Delsarte–Yudin and Cohn–Woo three-point bounds for 15 particles on the sphere S⁴ with the logarithmic repulsion −ln r

N = 15 classical particles lie on the unit sphere in ℝ⁵, and r is the chord between two. The energy E sums −ln r over all 105 pairs, and E₀ is its minimum.

Bounds are rounded outwards (lower ones down, upper ones up). The percentages that pairs and triples leave or close come from the printed bounds, and shares of the slack are rounded so that they add up.

With t = x·y = 1 − r²/2, a pair has f(t) = −½ ln(2 − 2t). The zonal polynomials of S⁴ are P₁ = t, P₂ = (5t² − 1)/4, P₃ = (7t³ − 3t)/4, P₄ = (21t⁴ − 14t² + 1)/8, … By the addition theorem, each structure factor S_k = 1 + (2/15) Σ_pairs P_k(t) is a sum of squares. For h = Σ c_k P_k,
E = 112.5 c₀ − 7.5 h(1) + Σ_pairs (f − h) + 7.5 Σ_(k≥1) c_k S_k,
so E₀ ≥ 112.5 c₀ − 7.5 h(1) if h ≤ f and c₁, c₂, … ≥ 0.

Where should h touch f? The uniform moments are ⟨t^j⟩ = 0, 1/5, 0, 3/35, … If S₁ to S_m vanished, a particle's 14 partners would have Σ t^j = 15⟨t^j⟩ − 1 = −1, 2, −1, 2/7, … up to j = m. Rule m, the Gauss or Radau quadrature for these sums, puts w partners at each root t of a polynomial. As f's derivatives are nonnegative, its Hermite interpolant there is an h ≤ f. Each has c_k ≥ 0, and proves E₀ ≥ 7.5 Σ w f. The last column is the rule's own 1 + Σ w P_(m+1)(t), which no real configuration can make negative. All entries are calculated from the unrounded t and w.
m | polynomial | t (w) | f(t) | lower bound | S_(m+1)
1 | 14t + 1 | −1/14 (14) | −0.3811 | −40.02 | −2.4
2 | (t + 1)(13t − 1) | −1 (1.93), 1/13 (12.07) | −0.6931, −0.3066 | −37.780 | −1.6
3 | 9t² + 4t − 1 | −0.623 (4.37), 0.178 (9.63) | −0.5887, −0.2483 | −37.2165 | 1.0
At m = 4, the rule has a root outside (−1, 1). Rule 3 has S₅ = 2.4, S₆ = 0.68, S₇ = 0.13, S₈ = 1.3, S₉ = 1.2, and nothing negative up to k = 16, so by duality those degrees add nothing.

For an explicit h of degree 3, round the nodes to −0.6, −0.6, 0.2, 0.2 (doubled where h is tangent). Calculated unrounded and shown to 7 decimals, f's divided differences are
order 0: −0.5815754, −0.5815754, −0.2350018, −0.2350018
order 1: 0.3125, 0.433217, 0.625
order 2: 0.1508962, 0.2397288
order 3: 0.1110407
h = −0.5815754 + 0.3125(t + 0.6) + 0.1508962(t + 0.6)² + 0.1110407(t + 0.6)²(t − 0.2)
= −0.3477477 + 0.5069004t + 0.2619369t² + 0.1110407t³
= −0.2953603 + 0.5544892 P₁ + 0.2095495 P₂ + 0.0634518 P₃.
Here f − h = (t + 0.6)²(t − 0.2)² f⁽⁴⁾(ξ)/24 ≥ 0, h(1) = 0.5321302 and E₀ ≥ −37.220.

Could real particles follow rule 3? Call its shells A, B. The polynomials ℓ_a = Σ ℓ_ak P_k that are 1 on shell a and 0 on the others are 0.2226 − 1.2481 P₁, 0.7774 + 1.2481 P₁. Sums of their products would be uniform averages, so a pair in shell c, at t, would carry 15 Σ ℓ_ak ℓ_bk P_k(t)/n_k − ℓ_a(1)δ_bc − ℓ_b(1)δ_ac triangles with the other sides a and b, where n_k = 1, 5 counts harmonics. The table uses the unrounded t and ℓ.
ab on c | Gram determinant | count
AA on A | −0.647 | −0.116
AB on A | 0.331 | 3.481
BB on A | 0.509 | 6.154
AA on B | 0.331 | 1.577
AB on B | 0.509 | 2.788
BB on B | 0.916 | 5.847
The count is negative for AA on A. About one particle, each of its B partners would see others at azimuthal cosines −0.676 (×2.788), 0.151 (×5.847), so (from the unrounded values) their structure factors on S³ would start 0, 0, 0.32, 1.22, 2.39, 0.34.

For three distinct particles x, y, z let u = x·y, v = x·z, p = y·z − uv and q = (1 − u²)(1 − v²). The zonal polynomials of the azimuths about x become Q₀ = 1, Q₁ = p, Q₂ = (4p² − q)/3, Q₃ = 2p³ − pq, Q₄ = (16p⁴ − 12p²q + q²)/5, Q₅ = (16p⁵ − 16p³q + 3pq²)/3, … Averaged over triples, M_k[i, j] = 13⟨u^i v^j Q_k⟩ + ⟨u^(i+j) (1 − u²)^k⟩ is positive semidefinite, by the same addition theorem, and the Gram determinant requires q ≥ p². A semidefinite program adds this up to total degree D, and interval arithmetic verifies its bound.
D | moments | nearest shells t (w) with w > 0.06, uncertified | lower bound | seconds
6 | 22 | −1 (0.1), −0.61 (4.2), −0.1 (0.5), 0.19 (9.2) | −37.2053 | 0.1
8 | 40 | −0.66 (3.7), −0.23 (1), 0.13 (6.2), 0.27 (3.2) | −37.1797 | 0.2
10 | 66 | −0.69 (2.5), −0.55 (1.5), 0.004 (2.9), 0.22 (7) | −37.1774 | 0.5
12 | 101 | −0.6 (4.6), 0.19 (9.4) | −37.1739 | 4.6
14 | 146 | −0.6 (4.6), 0.19 (9.4) | no gain | 6.1
16 | 203 | −0.6 (4.6), 0.19 (9.4) | no gain | 12

The best of 1000 numerical descents has, numerically, 2 kinds of site (10 + 5). Its pairs lie at t = −0.821 (×10), −0.495 (×20), −1/4 (×10), 0.158 (×20), 0.205 (×40), 0.348 (×5), where f = −0.6462, −0.5475, −0.4581, −0.2607, −0.2317, −0.1330 (at the unrounded t). Its verified energy gives −37.1739 ≤ E₀ ≤ −37.1432. Random positions average −29.030, so the correlation energy (the amount that the upper bound saves) is 8.113. Pairs alone leave 0.90% of the correlation energy. Triples close 15.3% of that at D = 6, 50.2% at D = 8, 53.3% at D = 10, 58.1% at D = 12, 58.1% at D = 14 and 58.1% at D = 16, leaving 0.38%.

At D = 8 the gain over pairs (uncertified) falls to 70% without M₀, 30% without M₁ and 57% without M₂. It stays above 95% without any one of q ≥ p², M₃ and M₄. At D = 14, S₁ to S₅ are 0, 0, 0.093, 0.88, 2.4 in the relaxed optimum (where 0 means under 10⁻⁴) and 0, 0.0072, 0.0062, 1.3, 1.8 in the trial. On the trial, the certificate's slack comes from penalized triangles (51%), M₂ (22%), M₄ (10%), M₃ (6%) and smaller terms (11%). No pair's slack can exceed the gap, so interval bounds on it show that a ground state has every r ≥ 0.67.